Partition function of an Ising spin glass on an antiprism over a 7-gon

Spins σ = ±1 on sites a to n have H = −ΣJσσ′ over 28 bonds.
J = 1: ab, am, an, ef, gh, hj, jk, jl, km, lm, ln
J = −1: ac, bc, bd, bn, cd, ce, de, df, eg, fg, fh, gi, hi, ij, ik, kl, mn
Bound ln Z at kT = 2.

Bounds are rounded outwards (lower ones down, upper ones up), and the gaps between them come from the printed numbers.

As a trial state, keep only the tree ac, am, bc, df, ef, fg, gh, hi, ij, ik, jl, km, ln. Correlations multiply along it, with t = tanh(1/2) = 0.4621, so the other bonds' J⟨σσ⟩ are: ab via c, t²; an via mkijl, t⁶; bd via camkihgf, −t⁹; bn via camkijl, −t⁸; cd via amkihgf, t⁸; ce via amkihgf, −t⁸; de via f, t²; eg via f, t²; fh via g, t²; gi via h, t²; hj via i, t²; jk via i, t²; kl via ij, −t³; lm via jik, t⁴; mn via kijl, −t⁵. Gibbs–Bogoliubov adds (7t² − t³ + t⁴ − t⁵ + t⁶ − t⁸ − t⁹)/T to 14 ln 2 + 13 ln cosh(1/2), so ln Z ≥ 11.979. Retuning the tree's correlations gives 12.687, with gh moving most, to 0.87.

If a random tree contains each bond with probability ρ, then H is the mean of tree models with couplings J/ρ, and convexity bounds ln Z from above. With the three trees
ac, am, an, bd, cd, de, fg, gi, hj, ij, jl, kl, lm
ac, an, bc, cd, ce, fh, gh, hi, ik, jk, kl, km, mn
ab, bc, bd, bn, df, ef, eg, gi, hi, ik, jl, km, ln
equally likely, ln Z ≤ 14 ln 2 + (17/3) ln cosh(3/2) + (22/3) ln cosh(3/4) ≤ 16.446. Over all 1,989,806 spanning trees, ρ is the effective resistance: about 0.43 on ab, an, bc, cd, de, ef, fg, gh, hi, ij, jk, kl, lm, mn; about 0.50 on ac, am, bd, bn, ce, df, eg, fh, gi, hj, ik, jl, km, ln. The unrounded values give 16.134.

Any n sites can hold Σρ ≤ n − 1, and within that limit the best ρ evens out |J|/ρ. The densest part is the whole graph, with Σ|J| = 28 for 13 tree bonds. So ln Z ≤ 14 ln 2 + 13 ln cosh(14/13) ≤ 16.121, whatever the signs.

Splitting Z by the relative signs of some spins merges them into one, which feels the sum of their fields. Each line bounds one branch's ln Z with its own best ρ, after any constant ΣJσσ′/T among the merged spins.
a = n: field −c + l; 1/2 + 13 ln 2 + 12 ln cosh(23/24) ≤ 14.340
a = −n: field 2b − c − l + 2m; −1/2 + 13 ln 2 + 12 ln cosh(9/8) ≤ 14.896
a = n = m: field −c + k + 2l; 1/2 + 12 ln 2 + 10 ln cosh(21/20) + ln cosh(1) ≤ 13.976
a = n = −m: field −c − k; 1/2 + 12 ln 2 + 11 ln cosh(21/22) ≤ 13.214
a = −n = m: field 2b − c + k; 1/2 + 12 ln 2 + 10 ln cosh(21/20) + ln cosh(1) ≤ 13.976
a = −n = −m: field 2b − c − k − 2l; −3/2 + 12 ln 2 + 11 ln cosh(25/22) ≤ 12.772
a = n = m = l: field −c + j; 3/2 + 11 ln 2 + 10 ln cosh(19/20) ≤ 13.0871
a = n = m = −l: field −c − j + 2k; −1/2 + 11 ln 2 + 9 ln cosh(19/18) + ln cosh(1) ≤ 11.8489
a = n = −m = l: field −c + j − 2k; 1/2 + 11 ln 2 + 9 ln cosh(19/18) + ln cosh(1) ≤ 12.8489
a = n = −m = −l: field −c − j; 1/2 + 11 ln 2 + 10 ln cosh(19/20) ≤ 12.0871
a = −n = m = l: field 2b − c + j; 1/2 + 11 ln 2 + 9 ln cosh(19/18) + ln cosh(1) ≤ 12.8489
a = −n = m = −l: field 2b − c − j + 2k; 1/2 + 11 ln 2 + 10 ln cosh(23/20) ≤ 13.6487
a = −n = −m = l: field 2b − c + j − 2k; −5/2 + 11 ln 2 + 10 ln cosh(23/20) ≤ 10.6487
a = −n = −m = −l: field 2b − c − j; −1/2 + 11 ln 2 + 9 ln cosh(19/18) + ln cosh(1) ≤ 11.8489
The table sums Z over these branches and those of further splits, giving each its own retuned tree for the lower bound. The spins are picked greedily for the upper bound, in an untimed search. Gaps are relative to ln Z − 14 ln 2, which by enumeration is 3.533.
spins merged | ln Z ≥ | ln Z ≤ | gap | time
an | 12.499 | 15.350 | 81% | 0.2 s
anm | 12.874 | 14.994 | 60% | 0.3 s
anml | 12.851 | 14.767 | 54% | 0.5 s
anmlk | 12.909 | 14.485 | 45% | 0.9 s
anmlkd | 12.991 | 14.324 | 38% | 2 s
anmlkdc | 13.093 | 13.825 | 21% | 2 s
anmlkdcg | 13.171 | 13.481 | 8.8% | 4 s

Of 14 rings of 3 bonds, abn, amn, bcd, cde, jkl, klm and lmn are frustrated; of 14 rings of 4 bonds, abdc, acbn, cdfe and ijlk are frustrated. Enumeration gives the levels −18 (×24), −14 (×170), −10 (×766), −6 (×2570), … and ln Z = 13.237. Bethe's choice ρ = 1 gives 13.067, which the bounds already show to be too low. At other temperatures, without branching, ln Z is bounded as follows.
T | tree ≥ | exact | reweighted ≤
8 | 9.82 | 9.92 | 10.17
4 | 10.27 | 10.59 | 11.51
1 | 20.58 | 21.31 | 28.87
1/2 | 38.12 | 39.18 | 56.70